Raising a lower bound with T1 and T2 operators, a few at a time: 5 electrons in 5 orbitals of H₂N···H···SH with H1 1.13 Å from N and 1.72 Å from S

The reacting complex H₂N···H···SH, with H1 1.13 Å from N and 1.72 Å from S, in a straight line. Bond lengths in Å: N–H4 1.01. We keep 5 electrons in 5 localized ROHF/6-31G orbitals of the doublet, and freeze the other 22. Filled in the mean field: 1 = σ(N–H4), 2 = σ(H1–N). Half filled: 3 = p(N) + p(S). Empty: 4 = σ*(N–H4), 5 = σ*(H1–N).

Let a_p and b_p remove an up and a down electron from orbital p, and E_pq = a_p†a_q + b_p†b_q. Then H = Σ h_pq E_pq + ½ Σ (pq|rs) (E_pq E_rs − δ_qr E_ps) is defined by these rounded integrals, with h_pq = h_qp and (pq|rs) = (qp|rs) = (rs|pq). Any others are set to zero. That can drop small repulsion integrals, apart from their mean field, which we add to h. With that and the rounding, this H is only a model of the active space. Energies are in millihartree.
h11 = −2660, h22 = −2544, h33 = −1447, h44 = −1614, h55 = −1638, h12 = −197, h13 = −15, h14 = −261, h15 = 77, h23 = −218, h24 = −31, h25 = 114, h34 = −13, h35 = 285, h45 = 27
(11|11) = 755, (11|22) = 446, (11|33) = 224, (11|44) = 675, (11|55) = 437, (22|22) = 650, (22|33) = 313, (22|44) = 421, (22|55) = 627, (33|33) = 435, (33|44) = 214, (33|55) = 331, (44|44) = 662, (44|55) = 414, (55|55) = 646
(12|12) = 23, (13|13) = 8, (14|14) = 171, (15|15) = 20, (23|23) = 55, (24|24) = 18, (25|25) = 160, (34|34) = 5, (35|35) = 48, (45|45) = 17
(11|12) = 21, (11|13) = −15, (11|14) = 46, (11|15) = −14, (11|23) = 94, (11|24) = 23, (11|25) = −97, (11|34) = 9, (11|35) = −91, (22|12) = 34, (22|13) = 13, (22|14) = 101, (22|15) = −31, (22|23) = 86, (22|25) = 22, (22|35) = −79, (22|45) = 2, (33|12) = 5, (33|13) = 13, (33|14) = 29, (33|15) = −7, (33|23) = −45, (33|25) = 17, (33|34) = −7, (33|35) = 44, (33|45) = −2, (44|12) = 10, (44|13) = −17, (44|14) = 10, (44|15) = −7, (44|23) = 87, (44|24) = 16, (44|25) = −93, (44|34) = 8, (44|35) = −85, (44|45) = 7, (55|12) = 24, (55|13) = 10, (55|14) = 106, (55|15) = −25, (55|23) = 67, (55|24) = −3, (55|25) = 43, (55|34) = −4, (55|35) = −71, (55|45) = 7
(12|13) = 11, (12|14) = 14, (12|15) = −19, (12|23) = 10, (12|24) = 15, (12|25) = −7, (12|34) = 7, (12|35) = −6, (12|45) = −14, (13|14) = 5, (13|15) = −10, (13|23) = −2, (13|24) = 6, (13|25) = 5, (13|34) = 3, (13|35) = 3, (13|45) = −8, (14|15) = −6, (14|23) = 33, (14|24) = −11, (14|25) = −48, (14|34) = −11, (14|35) = −33, (14|45) = 7, (15|23) = −5, (15|24) = −13, (15|34) = −7, (15|35) = 4, (15|45) = 15, (23|25) = −45, (23|34) = 2, (23|35) = −44, (23|45) = 3, (24|34) = 8, (24|45) = −15, (25|35) = 34, (25|45) = −6, (34|45) = −8, (35|45) = −5

E₀ is the lowest energy of this finite-basis H for 5 electrons with total spin 1/2. ⟨H⟩ is linear in the moments γ_pq = ⟨E_pq⟩ and Γ(pq|rs) = ⟨E_pq E_rs⟩ − δ_qr γ_ps, the spin-free one- and two-electron reduced density matrices (RDMs). As H is real, we can take the state to be real, with γ_pq = γ_qp and Γ(pq|rs) = Γ(rs|pq) = Γ(qp|sr). Minimizing ⟨H⟩ over all values of the moments that meet a chosen set of necessary conditions is a semidefinite program, and gives a lower bound (the variational 2-RDM method, or bootstrap).

Our operators are the excitations E_pq, the triplet excitations M_pq = √6 b_p†a_q, the singlet pairs S_pq = b_q a_p + b_p a_q, the triplet pairs T_pq = √6 a_q a_p, the hole pairs S† and T†, and c_p = √2 a_p and c†. The square roots only clear fractions. Averaging a state over all directions of its spin leaves γ and Γ unchanged, so we always do so, for trial states too. Then γ and Γ determine the averages of our operators' products, through ⟨a_p†a_q⟩ = γ_pq/2, ⟨a_p†b_r†b_s a_q⟩ = [2Γ(pq|rs) + Γ(ps|rq)]/6 and ⟨a_p†a_r†a_s a_q⟩ = [Γ(pq|rs) − Γ(ps|rq)]/6, and the same with a and b exchanged.

The N-representability conditions that we impose are:
- Sum rules, two for the number of electrons and one for the total spin: Σ γ_pp = 5, Σ_r Γ(pq|rr) = 4γ_pq and Σ Γ(pq|qp) = −4.
- The square O†O has ⟨O†O⟩ ≥ 0 for every real combination O of the operators in a chosen basis, so that their moment matrix ⟨A†B⟩ is positive semidefinite. It has a block for each type of operator, and the constant 1 counts as type E. Complete blocks give the P (S, T), Q (S†, T†) and G (E, M) conditions.

For a cubic operator O, the three-body terms cancel in the anticommutator {O†, O} = O†O + OO†, which we take as its square. So ⟨{O†, O}⟩ ≥ 0 is one more condition on the same moments (Erdahl). Cubic operators in the basis get blocks of their own, with entries ⟨{A†, B}⟩. The blocks Ec and Ma hold the products E_pq c_r (spin 1/2) and M_pq a_r (spin 3/2), and if complete they give the T2 condition. Sc and Ta hold S_pq c_r (spin 1/2) and T_pq a_r (spin 3/2), and give T1. Not all are independent, as S_pq c_r + S_qr c_p + S_rp c_q = 0.

This H is small enough to diagonalize, so we do that first. To make a trial state, we take the main kets of the exact lowest state, and optimize and round their amplitudes. This trial state, which we don't normalize, gives an upper bound. In its kets, pq creates the singlet pair a_p†b_q† + a_q†b_p†, pp creates a_p†b_p†, and a lone p creates a_p†.
ψ = 1000|11 22 3⟩ − 90|11 55 3⟩ − 89|22 44 3⟩ − 55|11 35 2⟩ − 34|11 33 5⟩ − 26|11 25 3⟩ + 21|11 55 2⟩ + 18|11 33 2⟩ + 16|14 22 5⟩ + 13|14 33 2⟩ − 12|12 44 3⟩ + 11|14 25 3⟩ − 10|12 45 3⟩ + 9|44 55 3⟩ − 8|11 44 3⟩ − 8|22 44 1⟩ − 7|11 22 5⟩ − 7|12 33 4⟩ − 7|13 22 5⟩ − 7|22 55 3⟩ + 6|15 22 4⟩ − 6|23 44 5⟩ + 6|25 33 1⟩ − 5|12 55 3⟩ − 5|22 33 1⟩ − 5|22 33 5⟩ + 5|22 34 1⟩ + 4|11 44 2⟩ + 4|33 44 5⟩ + 3|22 45 3⟩ − 3|25 44 3⟩ − 3|44 55 2⟩
Its energy is U ≈ −7742.235, and its correlation energy, counted from its first ket, is 41. The orbitals hold 1.98, 1.97, 1.00, 0.02 and 0.02 electrons, each rounded separately. By the gap we mean U minus the lower bound, and by a gain or loss a rise or fall of the lower bound. We also use E₀ to judge our progress and decide when to stop.

We start with every linear and quadratic operator in the basis. The bound is then −7746.61.

At each step we look for single operators or small groups that would rule out the current minimizer, and shortlist them, mainly by cheap estimates that use ψ. We try each candidate by solving again, and keep the one that raises the bound most per operator. Those that we show or work through are picked afterwards: the winner, and a sample that favours large gains and violations. Choices are made before rounding, and ties or very near ties are broken arbitrarily. Gains, losses and computed bounds follow from the rounded gaps, so a very small gain or loss shows as zero. Moments, matrix entries, weights and other diagnostics are each rounded from unrounded values, so they can disagree in the last digits, or show as zero when small. Numbers are computed in floating point unless they are called proved. Proved bounds are rounded outwards, and the windows between them come from the printed numbers, as do percentages. By the minimizer we mean the optimal moments, taken near their analytic centre if they aren't unique.

If a square averages to −v at the minimizer, forcing it up to zero should raise the bound by about kv²/2, where k is its stiffness. A new operator often gains more than that, since it allows other squares too. One extra solve gives the stiffness of every square: 1/k = gᵀ(∇²Φ)⁻¹g, where g is the gradient of that average with respect to the independent moments, and Φ = −μ Σ log det is the interior-point solver's barrier, summed over the blocks and scalar inequalities, at the central path's point with μ = gap/200.

Step 1. The gap is 4.37. We try 22 candidates, and show 7.
(a) The minimizer has Γ(22|55) = 0.003 (0.008 in ψ) and Γ(35|53) = −0.002 (−0.008 in ψ; coefficient 48 in ⟨H⟩, counting every term with this moment). For A = T23a5,
⟨{A†, A}⟩ = 6 − 3γ22 − 3γ33 − 3γ55 + Γ(22|33) + Γ(22|55) − Γ(23|32) − Γ(25|52) + Γ(33|55) − Γ(35|53) = −0.013
So O = A has ⟨{O†, O}⟩ = −0.013, against 0.0017 in ψ.
Adding T23a5 would give the enlarged matrix the lowest eigenvalue −0.013, whose eigenvector's square has stiffness 4500, which suggests a gain of 0.38. It gains 0.33.
(b) The minimizer has Γ(22|55) = 0.003 (0.008 in ψ) and Γ(35|53) = −0.002 (−0.008 in ψ; coefficient 48 in ⟨H⟩). For A = M32a5,
⟨{A†, A}⟩ = 3γ33 − 2Γ(22|33) + Γ(22|55) − Γ(23|32) − Γ(25|52) − 2Γ(33|55) − Γ(35|53) = −0.0032
So O = A has ⟨{O†, O}⟩ = −0.0032, against 0.010 in ψ.
Adding M32a5 would give eigenvalue −0.0032 and stiffness 3400, so we expect 0.02. It gains 0.02.
Gains from other candidates: E31c4 and E34c1 → 0.24; M33a5 and M52a5 → 0.21; M53a5 → 0.11; S15c2 → 0.01; S33c5 → 0.00.
We keep T23a5, which takes three electrons from σ(H1–N), p(N) + p(S) and σ*(H1–N).

The dual solution is a certificate: it writes ⟨H⟩ as the bound plus nonnegative terms, such as weighted squares. A term's slack is its value in ψ, so the slacks add up to the gap and show where the bound, or ψ, falls short. In a tight certificate, an operator's square can therefore have a large weight only if the operator nearly annihilates ψ. A certificate's split into squares isn't unique, so squares that we quote in different places can come from different splits.

Step 2. The gap is 4.04. We try 24 candidates, and show 12.
Slack in each block or other part of the certificate, leaving out any that rounds to zero: E 1.41, M 1.35, S 0.72, S† 0.29, T 0.13, T† 0.06, Ta 0.08.
Terms with most slack, taking at most one from each block: the square of M25 − 0.25 M55 + 0.23 M14 − 0.16 M22 + … with weight 148 has 0.7; the square of S25 − 0.19 S14 − 0.11 S15 − 0.09 S24 + … with weight 178 has 0.6; the square of E11 + 0.96 E44 + 0.42 E22 − 2.82 + … with weight 280 has 0.5.
(a) The minimizer has Γ(23|35) = 0.111 (0.088 in ψ; coefficient −88 in ⟨H⟩). For A = S23c5, B = S35c2, C = S22c3 and D = S55c3,
⟨{A†, A}⟩ = 4 − 2γ22 − 2γ33 − 2γ55 + 2Γ(22|33) + Γ(22|55) + 2Γ(23|32) + Γ(33|55) = 0.006
⟨{A†, B}⟩ = −2 + γ22 + γ33 + γ55 − Γ(22|33) − Γ(23|32) + Γ(25|52) − Γ(33|55) − Γ(35|53) = −0.008, ⟨{B†, B}⟩ = 4 − 2γ22 − 2γ33 − 2γ55 + Γ(22|33) + Γ(22|55) + 2Γ(33|55) + 2Γ(35|53) = 0.012
⟨{A†, C}⟩ = 2γ25 − 2Γ(22|25) + 2Γ(23|35) = 0.22, ⟨{B†, C}⟩ = 2γ25 − 2Γ(22|25) − 2Γ(23|35) − 2Γ(25|33) = −0.23, ⟨{C†, C}⟩ = 8 − 8γ22 − 4γ33 + 4Γ(22|22) + 4Γ(22|33) = 3.99
⟨{A†, D}⟩ = 2γ25 − 2Γ(23|35) − 2Γ(25|33) − 2Γ(25|55) = −0.22, ⟨{B†, D}⟩ = 2γ25 + 2Γ(23|35) − 2Γ(25|55) = 0.23, ⟨{C†, D}⟩ = 4Γ(25|25) = −0.78, ⟨{D†, D}⟩ = 8 − 4γ33 − 8γ55 + 4Γ(33|55) + 4Γ(55|55) = 3.97
So O = A − 0.8B − 0.1C + 0.1D has ⟨{O†, O}⟩ = −0.040, against 0.012 in ψ.
Adding S22c3, S23c5, S35c2 and S55c3 would give eigenvalue −0.026 and stiffness 2800, so we expect 0.95. They gain 0.83.
(b) The minimizer has γ44 = 0.0210 (0.0189 in ψ) and Γ(22|44) = 0.0338 (0.0346 in ψ). For A = S24c1,
⟨{A†, A}⟩ = 4 − 2γ11 − 2γ22 − 2γ44 + Γ(11|22) + Γ(11|44) + 2Γ(22|44) + 2Γ(24|42) = −0.0025
So O = A has ⟨{O†, O}⟩ = −0.0025, against 0.0011 in ψ.
Adding S24c1 would give eigenvalue −0.0025 and stiffness 5600, so we expect 0.02. It gains 0.01.
(c) The minimizer has γ44 = 0.0210 (0.0189 in ψ). For A = S33c4,
⟨{A†, A}⟩ = 8 − 8γ33 − 4γ44 + 4Γ(33|33) + 4Γ(33|44) = −0.0054
So O = A has ⟨{O†, O}⟩ = −0.0054, against 0.0079 in ψ.
Adding S33c4 would give eigenvalue −0.0054 and stiffness 580, so we expect 0.01. It gains 0.00.
Gains from other candidates: E32c2, E32c5, E35c2 and E35c5 → 0.42; E42c5 → 0.00; E51c4 → 0.00; M51a4 → 0.00; S15c2 → 0.00; S22c4 and S25c1 → 0.18; S33c5 → 0.00; T12a4 → 0.01; T12a5 → 0.00.
We keep S22c3, S23c5, S35c2 and S55c3.

Step 3. The gap is 3.21. We try 51 candidates, and show 9.
The minimizer has Γ(23|35) = 0.098 (0.088 in ψ; coefficient −88 in ⟨H⟩) and γ55 = 0.0257 (0.0246 in ψ). For A = S23c5, B = S22c3, C = S55c3 and D = S34c5,
⟨{A†, A}⟩ = 4 − 2γ22 − 2γ33 − 2γ55 + 2Γ(22|33) + Γ(22|55) + 2Γ(23|32) + Γ(33|55) = 0.01658
⟨{A†, B}⟩ = 2γ25 − 2Γ(22|25) + 2Γ(23|35) = 0.1943, ⟨{B†, B}⟩ = 8 − 8γ22 − 4γ33 + 4Γ(22|22) + 4Γ(22|33) = 3.982
⟨{A†, C}⟩ = 2γ25 − 2Γ(23|35) − 2Γ(25|33) − 2Γ(25|55) = −0.1938, ⟨{B†, C}⟩ = 4Γ(25|25) = −0.752, ⟨{C†, C}⟩ = 8 − 4γ33 − 8γ55 + 4Γ(33|55) + 4Γ(55|55) = 3.957
⟨{A†, D}⟩ = −2γ24 + 2Γ(23|34) + 2Γ(24|33) + Γ(24|55) = −0.0404, ⟨{B†, D}⟩ = −2Γ(24|25) = 0.004, ⟨{C†, D}⟩ = 2γ45 − 2Γ(33|45) − 2Γ(34|53) − 2Γ(45|55) = 0.012, ⟨{D†, D}⟩ = 4 − 2γ33 − 2γ44 − 2γ55 + 2Γ(33|44) + Γ(33|55) + 2Γ(34|43) + Γ(44|55) = 1.95
So O = A − 0.04B + 0.04C + 0.02D has ⟨{O†, O}⟩ = −0.00018, against 0.0029 in ψ.
Adding S34c5 would give eigenvalue −0.0010 and stiffness 16000, so we expect 0.01. It gains 0.02.
Other candidates:
add | lowest eigenvector of the enlarged matrix | eigenvalue −v | eigenvector's square in ψ | k | kv²/2 | gain
E51c4 | E51c4 | −0.0023 | 0.0022 | 6100 | 0.02 | 0.02
S15c2 | 0.7 S35c2 − 0.6 S15c2 − 0.3 S23c5 + 0.05 S22c3 + … | −0.0012 | 0.0032 | 2300 | <0.01 | 0.00
S22c5 | 0.8 S22c5 + 0.5 S35c2 − 0.4 S23c5 + 0.05 S22c3 + … | −0.0060 | 0.0028 | 3300 | 0.06 | 0.09
S23c1 | 0.8 S35c2 − 0.6 S23c5 − 0.06 S55c3 − 0.015 S23c1 + … | −0.00030 | 0.0023 | 81000 | <0.01 | 0.01
S33c5 | S33c5 − 0.2 S23c5 − 0.1 S35c2 + 0.03 S22c3 + … | −0.011 | 0.0019 | 1100 | 0.07 | 0.11
S44c2 | 0.8 S35c2 − 0.6 S23c5 + 0.08 S44c2 − 0.06 S55c3 + … | −0.0010 | 0.0023 | 36000 | 0.02 | 0.04
S45c3 | 0.8 S23c5 − 0.7 S35c2 + 0.06 S55c3 − 0.016 S45c3 + … | −0.00049 | 0.0024 | 60000 | 0.01 | 0.02
T12a4 | T12a4 + 0.2 T23a5 | −0.0043 | 0.00047 | 5900 | 0.05 | 0.06
We keep S33c5, which takes three electrons from p(N) + p(S) and σ*(H1–N). The new certificate has S33c5 in the square of S33c5 − 0.96 S35c2 − 0.82 S23c5 + …, with weight 14, and its cross terms with S33c5 supply −38 of the coefficient −90 of Γ(23|33) in ⟨H⟩.

Step 4. The gap is 3.10. We try 51 candidates, and show 8.
(a) The minimizer has γ44 = 0.0213 (0.0189 in ψ) and Γ(34|43) = −0.0118 (−0.0094 in ψ; coefficient 5 in ⟨H⟩). For A = S13c4 and B = S34c1,
⟨{A†, A}⟩ = 4 − 2γ11 − 2γ33 − 2γ44 + 2Γ(11|33) + Γ(11|44) + 2Γ(13|31) + Γ(33|44) = −0.002
⟨{A†, B}⟩ = −2 + γ11 + γ33 + γ44 − Γ(11|33) − Γ(13|31) + Γ(14|41) − Γ(33|44) − Γ(34|43) = 0.006, ⟨{B†, B}⟩ = 4 − 2γ11 − 2γ33 − 2γ44 + Γ(11|33) + Γ(11|44) + 2Γ(33|44) + 2Γ(34|43) = −0.001
So O = A − 0.9B has ⟨{O†, O}⟩ = −0.014, against 0.0042 in ψ.
Adding S13c4 and S34c1 would give eigenvalue −0.0081 and stiffness 3100, so we expect 0.10. They gain 0.23, and separately they gain 0.05 and 0.03.
(b) The minimizer has Γ(23|35) = 0.098 (0.088 in ψ; coefficient −88 in ⟨H⟩) and Γ(22|55) = 0.0059 (0.0081 in ψ). For A = S23c5, B = S22c3, C = S55c3 and D = S12c3,
⟨{A†, A}⟩ = 4 − 2γ22 − 2γ33 − 2γ55 + 2Γ(22|33) + Γ(22|55) + 2Γ(23|32) + Γ(33|55) = 0.01646
⟨{A†, B}⟩ = 2γ25 − 2Γ(22|25) + 2Γ(23|35) = 0.1939, ⟨{B†, B}⟩ = 8 − 8γ22 − 4γ33 + 4Γ(22|22) + 4Γ(22|33) = 3.97
⟨{A†, C}⟩ = 2γ25 − 2Γ(23|35) − 2Γ(25|33) − 2Γ(25|55) = −0.1933, ⟨{B†, C}⟩ = 4Γ(25|25) = −0.75, ⟨{C†, C}⟩ = 8 − 4γ33 − 8γ55 + 4Γ(33|55) + 4Γ(55|55) = 3.97
⟨{A†, D}⟩ = γ15 − Γ(12|25) + Γ(13|35) − Γ(15|22) = −0.0476, ⟨{B†, D}⟩ = −4γ12 + 4Γ(12|22) + 2Γ(12|33) = 0.00, ⟨{C†, D}⟩ = 4Γ(15|25) = 0.03, ⟨{D†, D}⟩ = 4 − 2γ11 − 2γ22 − 2γ33 + 2Γ(11|22) + Γ(11|33) + 2Γ(12|21) + Γ(22|33) = 1.97
So O = A − 0.04B + 0.04C + 0.02D has ⟨{O†, O}⟩ = −0.00048, against 0.0024 in ψ.
Adding S12c3 would give eigenvalue −0.0019 and stiffness 28000, so we expect 0.05. It gains 0.08.
(c) The minimizer has γ44 = 0.0213 (0.0189 in ψ). For A = S13c4 and B = S33c5,
⟨{A†, A}⟩ = 4 − 2γ11 − 2γ33 − 2γ44 + 2Γ(11|33) + Γ(11|44) + 2Γ(13|31) + Γ(33|44) = −0.0020
⟨{A†, B}⟩ = 2Γ(13|45) = 0.0034, ⟨{B†, B}⟩ = 8 − 8γ33 − 4γ55 + 4Γ(33|33) + 4Γ(33|55) = 0.007
So O = A − 0.3B has ⟨{O†, O}⟩ = −0.0034, against 0.0036 in ψ.
Adding S13c4 would give eigenvalue −0.0043 and stiffness 1300, so we expect 0.01. It gains 0.05.
Gains from other candidates: E24c1 → 0.00; S13c4, S15c4 and S34c1 → 0.32; S13c5 → 0.01; S22c5 → 0.07; T34a5 → 0.02.
We keep S13c4 and S34c1. Since S13c4 takes an electron from the nearly empty σ*(N–H4), and its adjoint puts an electron into the nearly full σ(N–H4), both nearly annihilate ψ, and its square averages to only 0.0033 there. The new certificate has S13c4 in the square of S35c2 − 0.93 S23c5 + 0.58 S13c4 − 0.08 S55c3 + …, with weight 37, and its cross terms with S13c4 supply 7.0 of the coefficient 30 of Γ(15|45) in ⟨H⟩.

Step 5. The gap is 2.865. We try 51 candidates, and show 8.
Slack by part: E 1.43, M 0.60, S 0.21, S† 0.22, T† 0.06, Sc 0.18, Ta 0.17.
Terms with most slack: the square of E11 + 0.95 E44 − 0.84 E22 − 0.79 E55 + … with weight 73 has 0.5; the square of M14 + 0.86 M11 + 0.84 M44 + 0.56 M25 + … with weight 41 has 0.29.
(a) The minimizer has Γ(24|42) = −0.0198 (−0.0182 in ψ; coefficient 18 in ⟨H⟩). For A = E24c1,
⟨{A†, A}⟩ = 2γ22 − Γ(11|22) + Γ(11|44) + 2Γ(24|42) = −0.0023
So O = A has ⟨{O†, O}⟩ = −0.0023, against 0.0017 in ψ.
Adding E24c1 would give eigenvalue −0.0023 and stiffness 6200, so we expect 0.016. It gains 0.013.
(b) The minimizer has Γ(13|35) = −0.06 (−0.01 in ψ; coefficient 6 in ⟨H⟩). For A = S35c2, B = S13c2, C = S22c3 and D = S55c3,
⟨{A†, A}⟩ = 4 − 2γ22 − 2γ33 − 2γ55 + Γ(22|33) + Γ(22|55) + 2Γ(33|55) + 2Γ(35|53) = 0.0177
⟨{A†, B}⟩ = −2γ15 + 2Γ(13|35) + Γ(15|22) + 2Γ(15|33) = −0.102, ⟨{B†, B}⟩ = 4 − 2γ11 − 2γ22 − 2γ33 + Γ(11|22) + 2Γ(11|33) + 2Γ(13|31) + Γ(22|33) = 1.96
⟨{A†, C}⟩ = 2γ25 − 2Γ(22|25) − 2Γ(23|35) − 2Γ(25|33) = −0.195, ⟨{B†, C}⟩ = 2γ12 − 2Γ(12|22) − 2Γ(12|33) − 2Γ(13|32) = 0.01, ⟨{C†, C}⟩ = 8 − 8γ22 − 4γ33 + 4Γ(22|22) + 4Γ(22|33) = 3.97
⟨{A†, D}⟩ = 2γ25 + 2Γ(23|35) − 2Γ(25|55) = 0.195, ⟨{B†, D}⟩ = −2Γ(15|25) = −0.01, ⟨{C†, D}⟩ = 4Γ(25|25) = −0.75, ⟨{D†, D}⟩ = 8 − 4γ33 − 8γ55 + 4Γ(33|55) + 4Γ(55|55) = 3.97
So O = A + 0.05B + 0.04C − 0.04D has ⟨{O†, O}⟩ = −0.0036, against 0.0057 in ψ.
Adding S13c2 would give eigenvalue −0.0064 and stiffness 3900, so we expect 0.080. It gains 0.168.
Gains from other candidates: S11c2 → 0.015; S11c3 → 0.025; S15c4 → 0.089; S24c3 → 0.049; S35c4 → 0.132; S45c1 → 0.008.
We keep S13c2, which takes three electrons from σ(N–H4), σ(H1–N) and p(N) + p(S). The new certificate has S13c2 in the square of S23c5 − 0.71 S35c2 + 0.46 S34c1 − 0.024 S13c2 + …, with weight 50, and its cross terms with S13c2 supply 5.8 of the coefficient 6 of Γ(13|35) in ⟨H⟩.

Step 6. The gap is 2.697. We try 52 candidates, and show 6.
Gains from some candidates: E24c1 → 0.024; S11c2 → 0.017; S15c4 → 0.082; S24c1 → 0.068; S55c2 → 0.080; T12a3 → 0.033.
A larger group can help where its members can't. So when progress is slow, we may also add many of a block's operators at once, and repeatedly drop those that the certificate needs least. Of the groups along the way that are small enough for one step (never over 14) and keep over 15% of the gain that the pruning starts with, we take the one that gains most per operator. Blocks that are hardly violated or lack fewer than four operators are left out. A dash means that the operators added gain too little to be worth pruning, or that pruning left no such group. In block Ec the pruning starts from only 64 of the missing operators.
block | lowest eigenvalue if complete | missing operators | gain from all | group left by pruning | its gain | per operator
Ec | −0.018 | 125 | 2.296 | E11c1, E11c5, E14c4, E15c1, E21c4, E22c1, E23c4, E24c1, E34c1, E42c4, E44c2, E51c4, E54c1, E55c1 | 0.174 | 0.012
Ma | −0.014 | 50 | 1.224 | M11a4, M14a5, M22a4, M22a5, M23a5, M32a3, M32a4, M32a5, M33a5, M41a4, M44a5, M52a4, M52a5, M53a5 | 0.365 | 0.026
Sc | −0.021 | 42 | 2.037 | S15c4, S22c5, S24c1 | 0.318 | 0.106
Ta | −0.0065 | 9 | 0.195 | – | – | –
We keep S15c4, S22c5 and S24c1.

Step 7. The gap is 2.379. We try 52 candidates, and show 14.
(a) The minimizer has γ44 = 0.0209 (0.0189 in ψ) and Γ(13|35) = −0.032 (−0.014 in ψ; coefficient 6 in ⟨H⟩). For A = S13c4, B = S34c1 and C = S35c4,
⟨{A†, A}⟩ = 4 − 2γ11 − 2γ33 − 2γ44 + 2Γ(11|33) + Γ(11|44) + 2Γ(13|31) + Γ(33|44) = 0.0028
⟨{A†, B}⟩ = −2 + γ11 + γ33 + γ44 − Γ(11|33) − Γ(13|31) + Γ(14|41) − Γ(33|44) − Γ(34|43) = 0.0016, ⟨{B†, B}⟩ = 4 − 2γ11 − 2γ33 − 2γ44 + Γ(11|33) + Γ(11|44) + 2Γ(33|44) + 2Γ(34|43) = 0.0031
⟨{A†, C}⟩ = −2γ15 + 2Γ(13|35) + 2Γ(15|33) + Γ(15|44) = −0.066, ⟨{B†, C}⟩ = γ15 − Γ(13|35) + Γ(14|45) − Γ(15|33) = 0.033, ⟨{C†, C}⟩ = 4 − 2γ33 − 2γ44 − 2γ55 + Γ(33|44) + 2Γ(33|55) + 2Γ(35|53) + Γ(44|55) = 1.97
So O = A − 0.7B + 0.05C has ⟨{O†, O}⟩ = −0.0019, against 0.0047 in ψ.
Adding S35c4 would give eigenvalue −0.0026 and stiffness 8700, so we expect 0.029. It gains 0.075.
(b) The minimizer has Γ(23|33) = −0.028 (−0.020 in ψ; coefficient −90 in ⟨H⟩) and γ44 = 0.0209 (0.0189 in ψ). For A = S33c4, B = S35c2, C = S33c5 and D = S55c3,
⟨{A†, A}⟩ = 8 − 8γ33 − 4γ44 + 4Γ(33|33) + 4Γ(33|44) = 0.0006
⟨{A†, B}⟩ = 2Γ(24|53) = 0.0058, ⟨{B†, B}⟩ = 4 − 2γ22 − 2γ33 − 2γ55 + Γ(22|33) + Γ(22|55) + 2Γ(33|55) + 2Γ(35|53) = 0.018
⟨{A†, C}⟩ = −4γ45 + 4Γ(33|45) = −0.0038, ⟨{B†, C}⟩ = 2γ23 − 2Γ(23|33) + 2Γ(25|53) = 0.0044, ⟨{C†, C}⟩ = 8 − 8γ33 − 4γ55 + 4Γ(33|33) + 4Γ(33|55) = 0.007
⟨{A†, D}⟩ = −4Γ(35|45) = 0.00, ⟨{B†, D}⟩ = 2γ25 + 2Γ(23|35) − 2Γ(25|55) = 0.19, ⟨{C†, D}⟩ = 4γ35 − 4Γ(33|35) − 4Γ(35|55) = −0.03, ⟨{D†, D}⟩ = 8 − 4γ33 − 8γ55 + 4Γ(33|55) + 4Γ(55|55) = 3.97
So O = A − 0.7B + 0.6C + 0.04D has ⟨{O†, O}⟩ = −0.010, against 0.0079 in ψ.
Adding S33c4 would give eigenvalue −0.0067 and stiffness 670, so we expect 0.015. It gains 0.014.
Gains from other candidates: S11c4 → 0.022; S11c5 → 0.069; S14c2 → 0.006; S24c5 → 0.004; S33c2 → 0.017; S34c2 → 0.041; S44c1 → 0.006; S55c2 → 0.064; T12a3 and T12a4 → 0.077; T12a4 → 0.027; T14a5 → 0.015; T24a5 → 0.010.
We keep S35c4, which takes three electrons from p(N) + p(S), σ*(N–H4) and σ*(H1–N).

Step 8. The gap is 2.304. We try 51 candidates, and show 12.
(a) The minimizer has γ44 = 0.0209 (0.0189 in ψ). For A = S33c4 and B = S33c5,
⟨{A†, A}⟩ = 8 − 8γ33 − 4γ44 + 4Γ(33|33) + 4Γ(33|44) = 0.0008
⟨{A†, B}⟩ = −4γ45 + 4Γ(33|45) = −0.0035, ⟨{B†, B}⟩ = 8 − 8γ33 − 4γ55 + 4Γ(33|33) + 4Γ(33|55) = 0.0062
So O = A + 0.5B has ⟨{O†, O}⟩ = −0.0012, against 0.0089 in ψ.
Adding S33c4 would give eigenvalue −0.0068 and stiffness 690, so we expect 0.016. It gains 0.015.
(b) The minimizer has γ44 = 0.0209 (0.0189 in ψ) and γ55 = 0.0252 (0.0246 in ψ). For A = T23a5 and B = T12a4,
⟨{A†, A}⟩ = 6 − 3γ22 − 3γ33 − 3γ55 + Γ(22|33) + Γ(22|55) − Γ(23|32) − Γ(25|52) + Γ(33|55) − Γ(35|53) = 0
⟨{A†, B}⟩ = −Γ(13|45) + Γ(15|43) = −0.0009, ⟨{B†, B}⟩ = 6 − 3γ11 − 3γ22 − 3γ44 + Γ(11|22) + Γ(11|44) − Γ(12|21) − Γ(14|41) + Γ(22|44) − Γ(24|42) = 0.0003
So O = A + 0.8B has ⟨{O†, O}⟩ = −0.0012, against 0.0016 in ψ.
Adding T12a4 would give eigenvalue −0.00074 and stiffness 68000, so we expect 0.019. It gains 0.026.
(c) The minimizer has Γ(22|23) = −0.025 (−0.019 in ψ; coefficient 172 in ⟨H⟩). For A = S22c5, B = S23c5, C = S11c5 and D = S55c3,
⟨{A†, A}⟩ = 8 − 8γ22 − 4γ55 + 4Γ(22|22) + 4Γ(22|55) = 0.00722
⟨{A†, B}⟩ = −4γ23 + 4Γ(22|23) + 2Γ(23|55) = 0.00334, ⟨{B†, B}⟩ = 4 − 2γ22 − 2γ33 − 2γ55 + 2Γ(22|33) + Γ(22|55) + 2Γ(23|32) + Γ(33|55) = 0.0157
⟨{A†, C}⟩ = 4Γ(12|12) = 0.0225, ⟨{B†, C}⟩ = 4Γ(12|13) = 0.0107, ⟨{C†, C}⟩ = 8 − 8γ11 − 4γ55 + 4Γ(11|11) + 4Γ(11|55) = 0.141
⟨{A†, D}⟩ = −4Γ(23|25) = −0.1212, ⟨{B†, D}⟩ = 2γ25 − 2Γ(23|35) − 2Γ(25|33) − 2Γ(25|55) = −0.185, ⟨{C†, D}⟩ = −4Γ(13|15) = −0.078, ⟨{D†, D}⟩ = 8 − 4γ33 − 8γ55 + 4Γ(33|55) + 4Γ(55|55) = 3.97
So O = A + 0.4B − 0.17C + 0.05D has ⟨{O†, O}⟩ = −0.00090, against 0.0028 in ψ.
Adding S11c5 would give eigenvalue −0.0024 and stiffness 14000, so we expect 0.040. It gains 0.070.
Gains from other candidates: S11c3 → 0.017; S12c5 → 0.037; S14c2 → 0.008; S14c5 → 0.058; S24c3 → 0.028; S24c5 → 0.006; S34c2 → 0.052; S45c1 → 0.058; S55c2 → 0.061.
We keep S11c5, which takes three electrons from σ(N–H4) and σ*(H1–N). Since S11c5 takes an electron from the nearly empty σ*(H1–N), and its adjoint puts an electron into the nearly full σ(N–H4), both nearly annihilate ψ, and its square averages to only 0.15 there. The new certificate has S11c5 in the square of S24c1 − 0.86 S22c5 + 0.65 S15c4 + 0.14 S11c5 + …, with weight 24, and its cross terms with S11c5 supply −13 of the coefficient −28 of Γ(12|54) in ⟨H⟩.

Step 9. The gap is 2.234. We try 50 candidates, and show 13.
(a) The minimizer has Γ(22|35) = −0.025 (−0.018 in ψ; coefficient −158 in ⟨H⟩) and γ55 = 0.0253 (0.0246 in ψ). For A = S55c2, B = S15c4, C = S35c2 and D = S55c3,
⟨{A†, A}⟩ = 8 − 4γ22 − 8γ55 + 4Γ(22|55) + 4Γ(55|55) = 0.0037
⟨{A†, B}⟩ = 2Γ(15|42) = 0.0017, ⟨{B†, B}⟩ = 4 − 2γ11 − 2γ44 − 2γ55 + Γ(11|44) + 2Γ(11|55) + 2Γ(15|51) + Γ(44|55) = 0.000
⟨{A†, C}⟩ = −4γ35 + 2Γ(22|35) + 4Γ(35|55) = −0.0015, ⟨{B†, C}⟩ = Γ(13|42) = 0.0005, ⟨{C†, C}⟩ = 4 − 2γ22 − 2γ33 − 2γ55 + Γ(22|33) + Γ(22|55) + 2Γ(33|55) + 2Γ(35|53) = 0.017
⟨{A†, D}⟩ = −4γ23 + 4Γ(23|55) = 0.089, ⟨{B†, D}⟩ = 2Γ(15|43) = 0.000, ⟨{C†, D}⟩ = 2γ25 + 2Γ(23|35) − 2Γ(25|55) = 0.192, ⟨{D†, D}⟩ = 8 − 4γ33 − 8γ55 + 4Γ(33|55) + 4Γ(55|55) = 3.97
So O = A − 0.6B + 0.6C − 0.05D has ⟨{O†, O}⟩ = −0.0049, against 0.0069 in ψ.
Adding S55c2 would give eigenvalue −0.0050 and stiffness 3400, so we expect 0.043. It gains 0.074.
(b) The minimizer has Γ(11|55) = 0.042 (0.046 in ψ) and Γ(45|54) = −0.004 (0.000 in ψ; coefficient 17 in ⟨H⟩). For A = S15c4 and B = S45c1,
⟨{A†, A}⟩ = 4 − 2γ11 − 2γ44 − 2γ55 + Γ(11|44) + 2Γ(11|55) + 2Γ(15|51) + Γ(44|55) = 0.0004
⟨{A†, B}⟩ = −2 + γ11 + γ44 + γ55 − Γ(11|55) + Γ(14|41) − Γ(15|51) − Γ(44|55) − Γ(45|54) = 0.0030, ⟨{B†, B}⟩ = 4 − 2γ11 − 2γ44 − 2γ55 + Γ(11|44) + Γ(11|55) + 2Γ(44|55) + 2Γ(45|54) = 0.0032
So O = A − 0.6B has ⟨{O†, O}⟩ = −0.0020, against 0.0023 in ψ.
Adding S45c1 would give eigenvalue −0.0021 and stiffness 14000, so we expect 0.031. It gains 0.070.
(c) The minimizer has γ55 = 0.0253 (0.0246 in ψ) and Γ(22|55) = 0.0067 (0.0081 in ψ). For A = T23a5 and B = T14a5,
⟨{A†, A}⟩ = 6 − 3γ22 − 3γ33 − 3γ55 + Γ(22|33) + Γ(22|55) − Γ(23|32) − Γ(25|52) + Γ(33|55) − Γ(35|53) = 0
⟨{A†, B}⟩ = Γ(12|43) − Γ(13|42) = −0.0014, ⟨{B†, B}⟩ = 6 − 3γ11 − 3γ44 − 3γ55 + Γ(11|44) + Γ(11|55) − Γ(14|41) − Γ(15|51) + Γ(44|55) − Γ(45|54) = 0.0037
So O = A + 0.3B has ⟨{O†, O}⟩ = −0.00051, against 0.0015 in ψ.
Adding T14a5 would give eigenvalue −0.00045 and stiffness 43000, so we expect 0.004. It gains 0.013.
Gains from other candidates: S12c5 → 0.029; S14c5 → 0.070; S15c3 → 0.013; S33c1 → 0.013; S33c2 → 0.013; S34c2 → 0.052; S55c1 → 0.021; T12a3 → 0.015; T12a4 → 0.022; T23a4 → 0.009.
We keep S55c2, which takes three electrons from σ(H1–N) and σ*(H1–N).

Step 10. The gap is 2.160. We try 49 candidates, and show 10.
(a) The minimizer has γ34 = 0.0023 (−0.0008 in ψ; coefficient −26 in ⟨H⟩) and γ55 = 0.0253 (0.0246 in ψ). For A = T23a5 and B = T24a5,
⟨{A†, A}⟩ = 6 − 3γ22 − 3γ33 − 3γ55 + Γ(22|33) + Γ(22|55) − Γ(23|32) − Γ(25|52) + Γ(33|55) − Γ(35|53) = 0
⟨{A†, B}⟩ = −3γ34 + Γ(22|34) − Γ(23|42) + Γ(34|55) − Γ(35|54) = −0.0091, ⟨{B†, B}⟩ = 6 − 3γ22 − 3γ44 − 3γ55 + Γ(22|44) + Γ(22|55) − Γ(24|42) − Γ(25|52) + Γ(44|55) − Γ(45|54) = 0.016
So O = A + 0.4B has ⟨{O†, O}⟩ = −0.0047, against 0.0045 in ψ.
Adding T24a5 would give eigenvalue −0.0040 and stiffness 3500, so we expect 0.028. It gains 0.039.
(b) The minimizer has Γ(34|53) = −0.007 (0.000 in ψ; coefficient 0 in ⟨H⟩). For A = S35c2, B = S34c2, C = S22c3 and D = S55c3,
⟨{A†, A}⟩ = 4 − 2γ22 − 2γ33 − 2γ55 + Γ(22|33) + Γ(22|55) + 2Γ(33|55) + 2Γ(35|53) = 0.0173
⟨{A†, B}⟩ = −2γ45 + Γ(22|45) + 2Γ(33|45) + 2Γ(34|53) = −0.0141, ⟨{B†, B}⟩ = 4 − 2γ22 − 2γ33 − 2γ44 + Γ(22|33) + Γ(22|44) + 2Γ(33|44) + 2Γ(34|43) = 0.036
⟨{A†, C}⟩ = 2γ25 − 2Γ(22|25) − 2Γ(23|35) − 2Γ(25|33) = −0.191, ⟨{B†, C}⟩ = 2γ24 − 2Γ(22|24) − 2Γ(23|34) − 2Γ(24|33) = 0.023, ⟨{C†, C}⟩ = 8 − 8γ22 − 4γ33 + 4Γ(22|22) + 4Γ(22|33) = 3.97
⟨{A†, D}⟩ = 2γ25 + 2Γ(23|35) − 2Γ(25|55) = 0.192, ⟨{B†, D}⟩ = −2Γ(25|45) = −0.001, ⟨{C†, D}⟩ = 4Γ(25|25) = −0.74, ⟨{D†, D}⟩ = 8 − 4γ33 − 8γ55 + 4Γ(33|55) + 4Γ(55|55) = 3.97
So O = A + 0.3B + 0.04C − 0.04D has ⟨{O†, O}⟩ = −0.0029, against 0.0053 in ψ.
Adding S34c2 would give eigenvalue −0.0068 and stiffness 1000, so we expect 0.023. It gains 0.069.
(c) The minimizer has Γ(11|55) = 0.042 (0.046 in ψ) and Γ(45|54) = −0.004 (0.000 in ψ; coefficient 17 in ⟨H⟩). For A = S15c4 and B = S45c1,
⟨{A†, A}⟩ = 4 − 2γ11 − 2γ44 − 2γ55 + Γ(11|44) + 2Γ(11|55) + 2Γ(15|51) + Γ(44|55) = 0.0006
⟨{A†, B}⟩ = −2 + γ11 + γ44 + γ55 − Γ(11|55) + Γ(14|41) − Γ(15|51) − Γ(44|55) − Γ(45|54) = 0.0028, ⟨{B†, B}⟩ = 4 − 2γ11 − 2γ44 − 2γ55 + Γ(11|44) + Γ(11|55) + 2Γ(44|55) + 2Γ(45|54) = 0.0028
So O = A − 0.7B has ⟨{O†, O}⟩ = −0.0019, against 0.0030 in ψ.
Adding S45c1 would give eigenvalue −0.0026 and stiffness 12000, so we expect 0.041. It gains 0.064.
Gains from other candidates: S14c5 → 0.064; S23c4 → 0.036; S24c3 → 0.026; S33c1 → 0.029; S44c2 → 0.053; S55c4 → 0.018; T13a5 and T24a5 → 0.046.
We keep S34c2, which takes three electrons from σ(H1–N), p(N) + p(S) and σ*(N–H4).

Step 11. The gap is 2.091. We try 49 candidates.
Slack by part: E 0.99, M 0.28, S 0.14, S† 0.16, T 0.01, T† 0.03, Sc 0.35, Ta 0.13.
Terms with most slack: the square of E11 + 0.97 E44 − 0.5 E12 − 1.6 + … with weight 144 has 0.39; the square of M14 + 0.41 M44 + 0.32 M11 − 0.12 M15 + … with weight 71 has 0.15.
As a check, we then solve for each operator not yet in block Sc, with these gains: S11c2 → 0.017; S11c3 → 0.019; S11c4 → 0.017; S12c3 → 0.002; S12c4 → 0.025; S12c5 → 0.031; S13c5 → 0.010; S14c2 → 0.025; S14c3 → 0.000; S14c5 → 0.067; S15c2 → 0.023; S15c3 → 0.003; S22c1 → 0.027; S22c4 → 0.009; S23c1 → 0.002; S23c4 → 0.008; S24c3 → 0.008; S24c5 → 0.009; S25c1 → 0.023; S25c3 → 0.000; S25c4 → 0.014; S33c1 → 0.011; S33c2 → 0.013; S33c4 → 0.010; S34c5 → 0.005; S35c1 → 0.030; S44c1 → 0.041; S44c2 → 0.055; S44c3 → 0.003; S44c5 → 0.005; S45c1 → 0.067; S45c2 → 0.016; S45c3 → 0.005; S55c1 → 0.008; S55c4 → 0.014.
And for each not yet in block Ta: T12a3 → 0.013; T12a4 → 0.009; T12a5 → 0.000; T13a4 → 0.035; T13a5 → 0.000; T14a5 → 0.009; T23a4 → 0.001; T24a5 → 0.012; T34a5 → 0.004.
The best of these is also the best of our candidates. We keep S14c5, which takes three electrons from σ(N–H4), σ*(N–H4) and σ*(H1–N).

Step 12. The gap is 2.024. We try 46 candidates, and show 7.
add | eigenvector | −v | in ψ | k | kv²/2 | gain
M31a4, M41a4, M52a4 | 0.8 M41a4 + 0.6 M31a4 + 0.1 M52a4 | −0.0037 | 0.0015 | 4000 | 0.027 | 0.028
S12c4 | 0.8 S12c4 − 0.4 S24c1 + 0.2 S23c5 + 0.2 S34c1 + … | −0.0033 | 0.0023 | 7300 | 0.040 | 0.071
S33c4, S35c1, S44c1 | 0.5 S44c1 + 0.4 S33c4 + 0.4 S13c4 − 0.4 S34c1 + … | −0.010 | 0.0027 | 1700 | 0.085 | 0.110
S44c1 | 0.6 S44c1 − 0.6 S34c1 + 0.4 S13c4 + 0.2 S14c5 + … | −0.0057 | 0.0023 | 2700 | 0.044 | 0.056
S44c2 | 0.5 S34c1 − 0.4 S55c2 + 0.4 S15c4 + 0.2 S44c2 + … | −0.0024 | 0.0024 | 21000 | 0.060 | 0.103
T14a5 | T23a5 + 0.3 T14a5 | −0.00029 | 0.0014 | 78000 | 0.003 | 0.009
T14a5, T24a5 | 0.8 T23a5 + 0.5 T14a5 + 0.4 T24a5 | −0.0032 | 0.0028 | 4700 | 0.024 | 0.035
We keep S44c2, which takes three electrons from σ(H1–N) and σ*(N–H4).

Step 13. The gap is 1.921. We try 43 candidates, and show 8.
add | eigenvector | −v | in ψ | k | kv²/2 | gain
S11c2 | 0.7 S35c2 − 0.6 S23c5 − 0.2 S55c2 − 0.011 S11c2 + … | −0.00047 | 0.0018 | 48000 | 0.005 | 0.010
S11c3 | 0.6 S33c5 − 0.6 S15c4 − 0.5 S14c5 + 0.024 S11c3 + … | −0.0019 | 0.0020 | 26000 | 0.047 | 0.119
S15c2 | 0.7 S35c2 − 0.6 S15c2 − 0.3 S23c5 − 0.2 S34c1 + … | −0.0049 | 0.0029 | 1200 | 0.014 | 0.028
S24c5 | 0.6 S24c5 − 0.5 S23c5 + 0.5 S35c2 + 0.2 S14c5 + … | −0.0048 | 0.0039 | 780 | 0.009 | 0.022
S25c1 | 0.6 S35c2 + 0.5 S25c1 − 0.4 S23c5 − 0.3 S34c1 + … | −0.0026 | 0.0022 | 2600 | 0.009 | 0.017
S33c1 | 0.6 S35c2 + 0.5 S33c1 − 0.4 S23c5 + 0.4 S33c5 + … | −0.0038 | 0.0044 | 1600 | 0.012 | 0.018
T12a3 | T23a5 − 0.008 T12a3 | −0.00020 | 0.0016 | 220000 | 0.004 | 0.007
T14a5, T24a5 | 0.7 T23a5 + 0.6 T14a5 + 0.4 T24a5 | −0.0046 | 0.0028 | 4400 | 0.047 | 0.060
We keep S11c3, which takes three electrons from σ(N–H4) and p(N) + p(S).

Step 14. The gap is 1.802. We try 57 candidates, and show 5.
Gains from some candidates: S13c5 → 0.028; S13c5 and S24c5 → 0.077; S33c1 → 0.021; S44c1 → 0.044; T14a5 and T24a5 → 0.076.
We again add many operators at once and prune them. In block Ec the pruning starts from only 64 of the missing operators.
block | lowest eigenvalue if complete | missing operators | gain from all | group left by pruning | its gain | per operator
Ec | −0.015 | 125 | 1.402 | E11c4, E11c5, E14c2, E15c1, E15c2, E21c4, E24c1, E24c2, E31c4, E33c4, E34c1, E41c1, E54c1, E55c4 | 0.064 | 0.0046
Ma | −0.0087 | 50 | 0.532 | M11a4, M12a4, M14a5, M22a3, M23a5, M32a5, M33a5, M41a2, M44a5, M52a3, M52a5, M53a5 | 0.167 | 0.014
Sc | −0.013 | 32 | 1.142 | S11c2, S11c4, S12c4, S22c1, S25c4, S33c1, S33c2, S33c4, S35c1, S44c1, S55c1, S55c4 | 0.842 | 0.070
Ta | −0.0067 | 9 | 0.185 | T14a5, T24a5 | 0.076 | 0.038
We keep S11c2, S11c4, S12c4, S22c1, S25c4, S33c1, S33c2, S33c4, S35c1, S44c1, S55c1 and S55c4.

Step 15. The gap is 0.960. We try 31 candidates, and show 8.
Slack by part: E 0.19, M 0.09, S 0.06, S† 0.10, Sc 0.51, Ta 0.01.
add | eigenvector | −v | in ψ | k | kv²/2 | gain
S15c3 | 0.5 S33c5 + 0.5 S22c5 − 0.4 S55c2 − 0.2 S15c3 + … | −0.00082 | 0.0014 | 20000 | 0.007 | 0.018
S22c4 | 0.6 S24c1 − 0.6 S12c4 − 0.3 S11c4 + 0.2 S22c4 + … | −0.0023 | 0.00092 | 21000 | 0.056 | 0.062
S25c1 | 0.6 S25c1 − 0.5 S24c1 + 0.4 S12c4 + 0.3 S55c2 + … | −0.0021 | 0.00071 | 15000 | 0.033 | 0.058
S44c3 | 0.8 S12c4 − 0.4 S24c1 + 0.2 S34c1 − 0.018 S44c3 + … | −0.00077 | 0.0015 | 53000 | 0.016 | 0.022
S45c2 | 0.6 S55c2 − 0.4 S45c2 + 0.4 S14c5 + 0.3 S15c4 + … | −0.00079 | 0.0016 | 30000 | 0.009 | 0.028
T12a4 | T23a5 + 0.3 T12a4 | −0.00020 | 0.0015 | 72000 | 0.001 | 0.001
T12a4, T23a4 | 0.9 T23a5 + 0.4 T12a4 + 0.06 T23a4 | −0.00034 | 0.0013 | 77000 | 0.004 | 0.003
T13a5 | T23a5 + 0.04 T13a5 | −0.00010 | 0.0017 | 57000 | <0.001 | 0.000
We keep S22c4, which takes three electrons from σ(H1–N) and σ*(N–H4).

Step 16. The gap is 0.898. We try 26 candidates, and show 6.
add | eigenvector | −v | in ψ | k | kv²/2 | gain
S12c3 | 0.5 S33c4 + 0.4 S44c1 + 0.4 S34c1 − 0.04 S12c3 + … | −0.0011 | 0.0016 | 25000 | 0.015 | 0.043
S23c4 | 0.5 S11c4 + 0.4 S15c4 − 0.4 S24c1 − 0.2 S23c4 + … | −0.0010 | 0.0010 | 39000 | 0.020 | 0.038
S24c3 | 0.5 S11c4 + 0.4 S15c4 − 0.4 S24c1 + 0.2 S24c3 + … | −0.0010 | 0.00091 | 46000 | 0.023 | 0.038
S25c1 | 0.6 S25c1 + 0.4 S55c2 − 0.3 S24c1 − 0.3 S23c5 + … | −0.0011 | 0.00076 | 12000 | 0.007 | 0.022
S44c3 | 0.8 S12c4 − 0.4 S24c1 + 0.2 S34c1 − 0.021 S44c3 + … | −0.0012 | 0.0010 | 40000 | 0.029 | 0.035
T12a3, T13a4 | T23a5 − 0.3 T13a4 − 0.007 T12a3 | −0.00021 | 0.0011 | 50000 | 0.001 | 0.000
We keep S12c3, which takes three electrons from σ(N–H4), σ(H1–N) and p(N) + p(S).

In tables, O combines the new operators, and perhaps some already in the basis, so that its square has a negative average at the minimizer.

Steps 17 and 18, showing only what we keep:
step | gap | add | O | ⟨{O†, O}⟩ | in ψ | gain
17 | 0.855 | S44c3 | S12c4 − 0.5 S24c1 − 0.18 S11c5 − 0.14 S22c4 − 0.02 S44c3 − 0.02 S55c4 | −0.00032 | 0.0016 | 0.039
18 | 0.816 | S24c5 | (no short one found with round coefficients and a sizeable violation) | – | – | 0.035

Step 19. The gap is 0.781. We try 16 candidates, and show 7.
Terms with most slack: the square of S13c4 + 0.8 S35c2 − 0.8 S34c1 − 0.66 S23c5 + … with weight 28 has 0.12; the square of E14 + 0.18 E55 + 0.17 E22 − 0.66 + … with weight 436 has 0.10; the square of M25 + 0.19 M15 − 0.17 M14 − 0.09 M52 + … with weight 130 has 0.05.
Gains from some candidates: S12c5 → 0.009; S12c5, S25c1, S34c5 and S44c5 → 0.078; S13c5 → 0.014; S24c3 → 0.014; S25c1 → 0.018; S44c5 → 0.016; T12a3, T12a4, T12a5 and T23a4 → 0.000.
We again add many operators at once and prune them. In block Ec the pruning starts from only 64 of the missing operators.
block | lowest eigenvalue if complete | missing operators | gain from all | group left by pruning | its gain | per operator
Ec | −0.0026 | 125 | 0.402 | – | – | –
Ma | −0.0028 | 50 | 0.093 | M11a5, M13a4, M22a5, M23a5, M32a3, M32a5, M33a5, M42a4, M43a4, M51a2, M52a5, M53a5 | 0.055 | 0.0046
Sc | −0.0027 | 16 | 0.121 | S24c3, S25c1, S44c5 | 0.074 | 0.025
Ta | −0.00033 | 9 | 0.002 | – | – | –
We keep S24c3, S25c1 and S44c5.

Steps 20 and 21, showing only what we keep:
step | gap | add | O | ⟨{O†, O}⟩ | in ψ | gain
20 | 0.707 | S12c5, S34c5 | (no short one found with round coefficients and a sizeable violation) | – | – | 0.036
21 | 0.671 | S13c5 | (no short one found with round coefficients and a sizeable violation) | – | – | 0.011

At steps 3, 7, 20 and 21 we also tried adding many operators at once and pruning them, but got no better small group. With 41 operators added, the bound is −7742.895 and the gap is 0.660. We stop here, after trying two more steps and undoing them, because they gain little per operator. The first one's best candidate, T12a4, T13a4, T14a5 and T24a5, would gain 0.007, which is only 0.0018 per operator. Adding many operators at once and pruning them gives no better small group.

To judge what completing one block would gain, we can add up kv²/2 over the negative eigenvectors that it would have at the last minimizer:
block | lowest eigenvalue | Σ kv²/2 | gain
Ec | −0.0027 | 0.39 | 0.291
Ma | −0.0016 | 0.062 | 0.074
Sc | 0 | 0 | 0.000
Ta | −0.00049 | 0.009 | 0.011
Completing every cubic block would leave a gap of 0.364.

To see which of the first 18 choices still matter, we take each out of the final basis in turn:
operators | gain when added | loss if removed now
T23a5 | 0.33 | 0.000
S22c3, S23c5, S35c2, S55c3 | 0.83 | 1.004
S33c5 | 0.11 | 0.057
S13c4, S34c1 | 0.23 | 0.671
S13c2 | 0.168 | 0.036
S15c4, S22c5, S24c1 | 0.318 | 0.631
S35c4 | 0.075 | 0.050
S11c5 | 0.070 | 0.068
S55c2 | 0.074 | 0.089
S34c2 | 0.069 | 0.030
S14c5 | 0.067 | 0.150
S44c2 | 0.103 | 0.130
S11c3 | 0.119 | 0.018
S11c2, S11c4, S12c4, S22c1, S25c4, S33c1, S33c2, S33c4, S35c1, S44c1, S55c1, S55c4 | 0.842 | 0.903
S22c4 | 0.062 | 0.049
S12c3 | 0.043 | 0.017
S44c3 | 0.039 | 0.038
S24c5 | 0.035 | 0.020

The sum-of-squares certificate for the conditions that we chose, rounded to rational numbers and verified in exact arithmetic, proves E₀ ≥ −7742.895. These are some of its main squares:
weight | operator | slack
465 | E14 + 0.24 E55 + 0.24 E22 − 0.91 + … | 0.10
158 | M25 + 0.15 M15 − 0.12 M14 − 0.09 M52 + … | 0.06
96 | S15c4 + 0.49 S14c5 − 0.41 S22c5 − 0.28 S23c5 + … | 0.05
78 | S25c4 − 0.45 S25c1 − 0.4 S33c4 − 0.27 S35c1 + … | 0.06
48 | S25c1 − 0.36 S22c5 + 0.33 S12c4 − 0.32 S23c5 + … | 0.02
43 | S44c1 + 0.53 S14c5 + 0.4 S23c5 − 0.26 S35c2 + … | 0.03
The sum E22 + E55 counts the electrons in σ(H1–N) and σ*(H1–N) together, and that number fluctuates much less than its parts: its variance is 0.0039 in ψ, against 0.041 for E55 alone.
To see why M25 and M52 go together, note that M25|11 55 3⟩ = −M52|11 22 3⟩. These kets have amplitudes −90 and 1000 in ψ, so they cancel in M25 − 0.09 M52. Its square averages to 0.015 in ψ, against 0.062 for M25 alone.

With the trial state, we have proved −7742.895 ≤ E₀ ≤ −7742.234, a window of 0.661, or 1.6% of ψ's correlation energy. Our earlier diagonalization gave E₀ ≈ −7742.326, so the lower bound is off by 0.569 and the upper by 0.092.